A particle in a wavy disc with the harmonics 5 and 6

A hard wall follows (0.6ρ cos t, ρ sin t), with ρ = 1 + 0.05 cos 5t − 0.05 cos 6t. Bound the lowest eigenvalue λ of the continuum −∇² inside.

Bounds, including those on the sums u and v, are rounded outwards (lower ones down, upper ones up). Percentages come from the printed bounds.

The area is 0.6015π, so Faber–Krahn gives λ ≥ 9.614. In polar coordinates, these two sums solve −∇²ψ = k²ψ exactly, for k = 3.27 and 3.39:

u = J₀(3.27r) + 0.03 J₁(3.27r) cos θ − 0.77 J₂(3.27r) cos 2θ + 0.31 J₃(3.27r) cos 3θ − 0.94 J₄(3.27r) cos 4θ + 2.4 J₅(3.27r) cos 5θ − 11 J₆(3.27r) cos 6θ
v = J₀(3.39r) + 0.08 J₁(3.39r) cos θ − 0.72 J₂(3.39r) cos 2θ + 0.24 J₃(3.39r) cos 3θ − 0.85 J₄(3.39r) cos 4θ + 1.8 J₅(3.39r) cos 5θ − 7.8 J₆(3.39r) cos 6θ

Along the part of the wall that symmetry doesn't repeat, with each term rounded to four decimals and left out if that gives zero:

t | r, θ | u on the wall | v on the wall
0° | 0.600, 0.0° | 0.2458 + 0.0174 − 0.2651 + 0.0381 − 0.0298 + 0.0154 − 0.0119 = 0.0099 | 0.2043 + 0.0459 − 0.2595 + 0.0323 − 0.0307 + 0.0137 − 0.0103 = −0.0043
15° | 0.643, 24.1° | 0.1652 + 0.0156 − 0.1928 + 0.0138 + 0.0042 − 0.0108 + 0.0143 = 0.0095 | 0.1218 + 0.0408 − 0.1879 + 0.0117 + 0.0043 − 0.0095 + 0.0124 = −0.0064
30° | 0.726, 43.9° | 0.0162 + 0.0114 − 0.0126 − 0.0399 + 0.0581 − 0.0286 + 0.0040 = 0.0086 | −0.0288 + 0.0292 − 0.0122 − 0.0334 + 0.0593 − 0.0253 + 0.0035 = −0.0077
45° | 0.795, 59.0° | −0.0974 + 0.0073 + 0.1664 − 0.0729 + 0.0441 + 0.0237 − 0.0576 = 0.0136 | −0.1410 + 0.0182 + 0.1590 − 0.0607 + 0.0448 + 0.0209 − 0.0497 = −0.0085
60° | 0.894, 70.9° | −0.2325 + 0.0036 + 0.2929 − 0.0770 − 0.0269 + 0.0920 − 0.0454 = 0.0067 | −0.2698 + 0.0086 + 0.2752 − 0.0635 − 0.0271 + 0.0803 − 0.0390 = −0.0353
75° | 1.026, 80.9° | −0.3555 + 0.0009 + 0.3465 − 0.0523 − 0.1376 + 0.1167 + 0.1296 = 0.0483 | −0.3768 + 0.0019 + 0.3155 − 0.0424 − 0.1372 + 0.1009 + 0.1105 = −0.0276
90° | 1.050, 90.0° | −0.3701 + 0.3591 − 0.1826 + 0.2537 = 0.0601 | −0.3876 + 0.3245 − 0.1815 + 0.2160 = −0.0286
105° | 0.931, 99.1° | −0.2748 − 0.0015 + 0.3557 + 0.0452 − 0.1043 − 0.0786 + 0.0782 = 0.0199 | −0.3084 − 0.0035 + 0.3316 + 0.0371 − 0.1048 − 0.0684 + 0.0670 = −0.0494
120° | 0.848, 109.1° | −0.1735 − 0.0041 + 0.2878 + 0.0698 − 0.0228 − 0.0734 − 0.0342 = 0.0496 | −0.2144 − 0.0101 + 0.2727 + 0.0578 − 0.0231 − 0.0643 − 0.0294 = −0.0108
135° | 0.854, 121.0° | −0.1817 − 0.0064 + 0.1729 + 0.0840 + 0.0553 − 0.0323 − 0.0847 = 0.0071 | −0.2222 − 0.0155 + 0.1636 + 0.0695 + 0.0560 − 0.0283 − 0.0730 = −0.0499
150° | 0.788, 136.1° | −0.0864 − 0.0103 − 0.0135 + 0.0477 + 0.0766 + 0.0414 + 0.0063 = 0.0618 | −0.1303 − 0.0259 − 0.0129 + 0.0397 + 0.0779 + 0.0364 + 0.0055 = −0.0096
165° | 0.627, 155.9° | 0.1959 − 0.0157 − 0.1869 − 0.0130 + 0.0038 + 0.0095 + 0.0123 = 0.0059 | 0.1531 − 0.0413 − 0.1824 − 0.0110 + 0.0039 + 0.0085 + 0.0107 = −0.0585
180° | 0.540, 180.0° | 0.3599 − 0.0174 − 0.2293 − 0.0291 − 0.0203 − 0.0094 − 0.0065 = 0.0479 | 0.3222 − 0.0465 − 0.2257 − 0.0248 − 0.0210 − 0.0084 − 0.0056 = −0.0098

A fine grid with a bound on the second derivative proves u ≥ 0.0057 and v ≤ −0.0041 on the whole wall. As v(0) = 1, a nodal domain of v lies inside, so λ ≤ 3.39² = 11.4921. If u were negative somewhere inside, that nodal domain would have the level 3.27², and so by Faber–Krahn an area of at least 0.5408π. For r ≤ 0.3, |Jₘ(x)| ≤ (x/2)ᵐ/m! gives u ≥ J₀(0.981) − 0.117 > 0. The remaining area 0.5115π is too small. So u is positive, and by Barta λ ≥ 3.27² = 10.6929. Linear programs for the coefficients, which must leave a margin for the gaps in the grid, give:

highest order | lower | upper | gap/upper | time
0 | 5.1 | 19.9 | 74% | 0.1 s
1 | 5.2 | 17.8 | 71% | 0.3 s
2 | 9.6 | 12.2 | 21% | 0.3 s
4 | 9.8 | 12.1 | 19% | 0.5 s
7 | 10.82 | 11.35 | 4.7% | 0.7 s
11 | 10.93 | 11.24 | 2.8% | 0.8 s
17 | 11.00 | 11.16 | 1.4% | 1.3 s

The best lower bound, 11.00, beats Faber–Krahn by 14%.